At which order in the interaction does each density-matrix bound fail? Gallane (GaH₃) with Ga–H at 2.3 Å, (6e, 7o)

The model geometry is planar D3h, with these bond lengths in Å: each Ga–H 1.57. From there Ga–H1, Ga–H2 and Ga–H3 are set to 2.3 Å, the pieces moving rigidly. H is the Coulomb Hamiltonian of 6 electrons in the 7 active orbitals of a ¹A₁ CASSCF/cc-pVDZ solution, with 14 inner orbitals (7 a₁, 1 a₂, 3 b₁, 3 b₂) kept full. The orbitals listed are the canonical Hartree–Fock orbitals of this H. This finite model is defined by its integrals in double precision, and its lower bounds say nothing about the continuum.

Orbitals (C2v labels; main atomic weights):
1 (a₁): σ(Ga–H); Ga 4s 68%, H 1s 31%
2 (a₁): σ(Ga–H1); H1 1s 42%, Ga 4p 36%
3 (b₂): σ(Ga–H2, Ga–H3); H2/H3 1s 63%, Ga 4p 36%
4 (a₁): σ*(Ga–H); H 1s 69%, Ga 4s 31%
5 (b₁): Ga 4pπ
6 (a₁): σ*(Ga–H1); Ga 4p 61%, H1 1s 24%
7 (b₂): σ*(Ga–H2, Ga–H3); Ga 4p 61%, H2/H3 1s 36%

The determinant Φ with occupations |2220000⟩ lies at −1924.7282 hartree. E is H's lowest singlet eigenvalue, in millihartree (mEh) from there, and −E will be called the correlation energy. Now let F be Φ's Fock operator and H(λ) = F + λ(H − F), with integrals again in double precision. E(λ) is its lowest singlet eigenvalue minus ⟨Φ|H(λ)|Φ⟩. How do the lower bounds on E(λ)/λ² depend on λ?

Energy bounds are rounded outwards (lower ones down, upper ones up). The gaps and percentages that follow come from the printed numbers.

⟨H⟩ is linear in the one- and two-electron density matrices (the moments), so its minimum under conditions that every state obeys is a lower bound, here certified in interval arithmetic. The minimizing moments are called the optimum. With annihilators a, occupations n = a†a and their total N, ⟨B†B⟩ ≥ 0 for any linear combination B of monomials aa (D), a†a† (Q) or a†a (G). For aaa (T1) or a†aa (T2), the three-electron terms cancel in ⟨B†B + BB†⟩ ≥ 0. The moments are spin-invariant, and obey the sum rules ⟨X(N − 6)⟩ = ⟨XS_z⟩ = 0 for X = 1 or a†a.

The orbital energies are −507, −357, −357, 16, 100, 255, 255 mEh. As λ → 0, E/λ² tends to the MP2 energy. In it, moving electrons i,j → a,b gives −c(x² + y² − xy)/Δ, with the repulsion integrals x = (i,a|j,b) and y = (i,b|j,a), the rise Δ in orbital energies, and c = 1, 2 or 4 orderings of the indices. The largest terms are:
3,3 → 4,4: (3,4|3,4) = 77, so −77²/746 = −7.9
2,2 → 4,4: (2,4|2,4) = 77, so −77²/746 = −7.9
1,3 → 4,7: (1,4|3,7) = −48 and (1,7|3,4) = −29, so −4×(48² + 29² − 48×29)/1135 = −6.2
1,2 → 4,6: (1,4|2,6) = −48 and (1,6|2,4) = −29, so −4×(48² + 29² − 48×29)/1135 = −6.2
2,3 → 4,7: (2,4|3,7) = −36 and (2,7|3,4) = −36, so −4×(36² + 36² − 36×36)/985 = −5.3
2,2 → 6,6: (2,6|2,6) = 69, so −69²/1224 = −3.9
3,3 → 7,7: (3,7|3,7) = 69, so −69²/1224 = −3.9
From unrounded integrals, all terms add up to −57.34 (uncertified).

Bounds on E/λ², from above by the numerically exact full-CI state Ψ, with each gap as a share of that correlation energy. Pauli caps each spin orbital at one electron, and – was not solved. At λ = 2, the lowest state is no longer one that resembles Φ.
λ | weight of Φ | upper | D+Pauli | DQ | DG | DQG | DQG+T1 | DQG+T1+T2
1/32 | 0.99994 | −58.205 | −22726 (38945%) | −147.3 (153%) | −64.02 (10%) | −63.74 (9.5%) | −59.443 (2.1%) | –
1/16 | 0.99976 | −59.096 | −11517 (19389%) | −147.8 (150%) | −65.04 (10%) | −64.73 (9.5%) | −60.331 (2.1%) | –
1/8 | 0.9990 | −60.9672 | −5909 (9592%) | −148.8 (144%) | −67.18 (10%) | −66.82 (9.6%) | −62.208 (2.0%) | −60.9680 (0.0013%)
1/4 | 0.9953 | −65.1046 | −3097 (4657%) | −151.2 (132%) | −71.96 (11%) | −71.45 (9.7%) | −66.411 (2.0%) | −65.1088 (0.0065%)
1/2 | 0.9747 | −75.3840 | −1681 (2130%) | −157.9 (109%) | −84.04 (11%) | −82.99 (10%) | −77.146 (2.3%) | −75.4184 (0.046%)
1 | 0.796 | −109.265 | −957 (776%) | −243.2 (123%) | −126.44 (16%) | −121.77 (11%) | −114.41 (4.7%) | −109.690 (0.39%)
2 | 0.000 | −245.13 | −632 (158%) | −494 (102%) | −265.8 (8.4%) | −264.21 (7.8%) | −253.56 (3.4%) | −248.90 (1.5%)
−1/2 | 0.9906 | −46.4771 | −2073 (4360%) | −146.8 (216%) | −51.10 (9.9%) | −50.76 (9.2%) | −47.915 (3.1%) | −46.4891 (0.026%)
−1 | 0.973 | −39.2749 | −1225 (3019%) | −207.8 (429%) | −43.46 (11%) | −43.02 (9.5%) | −40.956 (4.3%) | −39.3153 (0.10%)
seconds at λ = 1 | – | – | 0.03 | 0.04 | 0.05 | 0.08 | 0.2 | 0.7

If a gap in E goes as λᵖ, then doubling λ multiplies the gap in E/λ² by 2ᵖ⁻².
conditions | λ | p
D+Pauli | 1/32 to 1/16 | 2 + log₂(11457.904/22667.795) = 1.0
DQ | 1/32 to 1/16 | 2 + log₂(88.704/89.095) = 2.0
DG | 1/32 to 1/16 | 2 + log₂(5.944/5.815) = 2.0
DQG | 1/32 to 1/16 | 2 + log₂(5.634/5.535) = 2.0
DQG+T1 | 1/32 to 1/16 | 2 + log₂(1.235/1.238) = 2.0
DQG+T1+T2 | 1/4 to 1/2 | 2 + log₂(0.0344/0.0042) = 5.0
To judge by these couplings: D+Pauli fails already at first order; DQ, DG, DQG and DQG+T1 get the second-order (MP2) term wrong; DQG+T1+T2 has an error that falls much faster than λ².

An eigenvalue is the least value of a condition's mean square over B with coefficients of norm 1. These are uncertified, like the moments below (– if above −10⁻⁵).
λ | 1/8 | 1/4 | 1/2 | 1 | 2 | −1/2 | −1
G at the DQ optimum | −0.011 | −0.044 | −0.17 | −0.75 | −1.4 | −0.12 | −0.66
T1 at the DQG optimum | −0.00015 | −0.00069 | −0.0034 | −0.016 | −0.10 | −0.0012 | −0.0039
T2 at the DQG optimum | −0.00020 | −0.00090 | −0.0048 | −0.028 | −0.17 | −0.0018 | −0.0054

At λ = 1/4, the DQ optimum violates G, for example on orbitals 4 [σ*(Ga–H)] and 6 [σ*(Ga–H1)]. Take B₁ = a†₆↑a₄↓ and B₂ = a†₄↑a₆↓.
rounded mean of | Ψ | DQ
B₁†B₁ = n₄↓(1−n₆↑) = n₄↓ − n₄↓n₆↑ | 0.0024 | 0.0004
B₂†B₂ = (1−n₄↑)n₆↓ = n₆↓ − n₄↑n₆↓ | 0.0004 | −0.0006
B₁†B₂ = a†₄↓a₆↑a†₄↑a₆↓ = −a†₄↑a†₄↓a₆↓a₆↑ | −0.0007 | −0.0024
The last column's −0.0006 for B₂ is already impossible, and the cross term makes it worse. For B = B₁ + B₂, ⟨B†B⟩ = 0.0004 − 0.0006 − 2×0.0024 = −0.0050, against 0.0014 in Ψ.

At λ = 1/4, the DQG optimum violates T1, for example on orbitals 2 [σ(Ga–H1)], 3 [σ(Ga–H2, Ga–H3)] and 4 [σ*(Ga–H)]. For B = a₄↓a₃↑a₂↑ (braces are anticommutators), {B†, B} = n₂↑n₃↑n₄↓ + (1−n₂↑)(1−n₃↑)(1−n₄↓) = 1 − n₂↑ − n₃↑ − n₄↓ + n₂↑n₃↑ + n₂↑n₄↓ + n₃↑n₄↓ has the mean 0.0003 in Ψ, but −0.0003 in that optimum.

At λ = 1/4, the DQG optimum violates T2, for example on orbitals 1 [σ(Ga–H)], 2 [σ(Ga–H1)] and 3 [σ(Ga–H2, Ga–H3)]. Take B₁ = a†₂↓a₃↑a₁↑ and B₂ = a†₁↓a₃↑a₂↑.
rounded mean of | Ψ | DQG
{B₁†, B₁} = n₁↑(1−n₂↓)n₃↑ + (1−n₁↑)n₂↓(1−n₃↑) = n₂↓ − n₁↑n₂↓ + n₁↑n₃↑ − n₂↓n₃↑ | 0.00140 | 0.00145
{B₂†, B₂} = (1−n₁↓)n₂↑n₃↑ + n₁↓(1−n₂↑)(1−n₃↑) | 0.00049 | −0.00003
{B₁†, B₂} = −[n₃↑ + (1−n₃↑)]a†₁↑a†₁↓a₂↓a₂↑ = −a†₁↑a†₁↓a₂↓a₂↑ | −0.00055 | −0.00056
The last column's −0.00003 for B₂ is already impossible, and the cross term makes it worse. For B = B₁ + 2B₂, ⟨B†B + BB†⟩ = 0.00145 − 4×0.00003 − 4×0.00056 = −0.00091, against 0.00116 in Ψ.

At λ = 2, the DQ optimum violates G, for example on orbitals 1 [σ(Ga–H)], 3 [σ(Ga–H2, Ga–H3)], 4 [σ*(Ga–H)] and 7 [σ*(Ga–H2, Ga–H3)]. Take B₁ = a†₄↑a₁↑ and B₂ = a†₃↑a₇↑.
rounded mean of | Ψ | DQ
B₁†B₁ = n₁↑(1−n₄↑) = n₁↑ − n₁↑n₄↑ | 0.293 | 0.163
B₂†B₂ = (1−n₃↑)n₇↑ = n₇↑ − n₃↑n₇↑ | 0.188 | 0.077
B₁†B₂ = a†₁↑a₄↑a†₃↑a₇↑ = a†₁↑a†₃↑a₇↑a₄↑ | 0.003 | 0.295
In the last column the cross term's size exceeds the Cauchy–Schwarz limit √(0.163×0.077) = 0.112. For B = B₁ − B₂, ⟨B†B⟩ = 0.163 + 0.077 − 2×0.295 = −0.350, against 0.475 in Ψ.

At λ = −1, the DG optimum violates Q, for example on orbitals 2 [σ(Ga–H1)], 3 [σ(Ga–H2, Ga–H3)] and 4 [σ*(Ga–H)]. Take B₁ = a†₄↑a†₄↓, B₂ = a†₂↑a†₂↓ and B₃ = a†₃↑a†₃↓.
rounded mean of | Ψ | DG
B₁†B₁ = (1−n₄↑)(1−n₄↓) = 1 − n₄↑ − n₄↓ + n₄↑n₄↓ | 0.9806 | 0.9813
B₂†B₂ = (1−n₂↑)(1−n₂↓) = 1 − n₂↑ − n₂↓ + n₂↑n₂↓ | 0.0080 | 0.0079
B₃†B₃ = (1−n₃↑)(1−n₃↓) = 1 − n₃↑ − n₃↓ + n₃↑n₃↓ | 0.0080 | 0.0079
B₁†B₂ = a₄↓a₄↑a†₂↑a†₂↓ = a†₂↑a†₂↓a₄↓a₄↑ | 0.0685 | 0.0716
B₁†B₃ = a₄↓a₄↑a†₃↑a†₃↓ = a†₃↑a†₃↓a₄↓a₄↑ | 0.0685 | 0.0716
B₂†B₃ = a₂↓a₂↑a†₃↑a†₃↓ = a†₃↑a†₃↓a₂↓a₂↑ | 0.0053 | −0.0016
For B = B₁ − 5B₂ − 5B₃, the last column gives ⟨B†B⟩ = 0.9813 + 25×0.0079 + 25×0.0079 − 10×0.0716 − 10×0.0716 − 50×0.0016 = −0.1357, against 0.2756 in Ψ.

The DQ gap is 7.8 times the DG gap with repulsion (λ = 1), and 40 times it with attraction (λ = −1).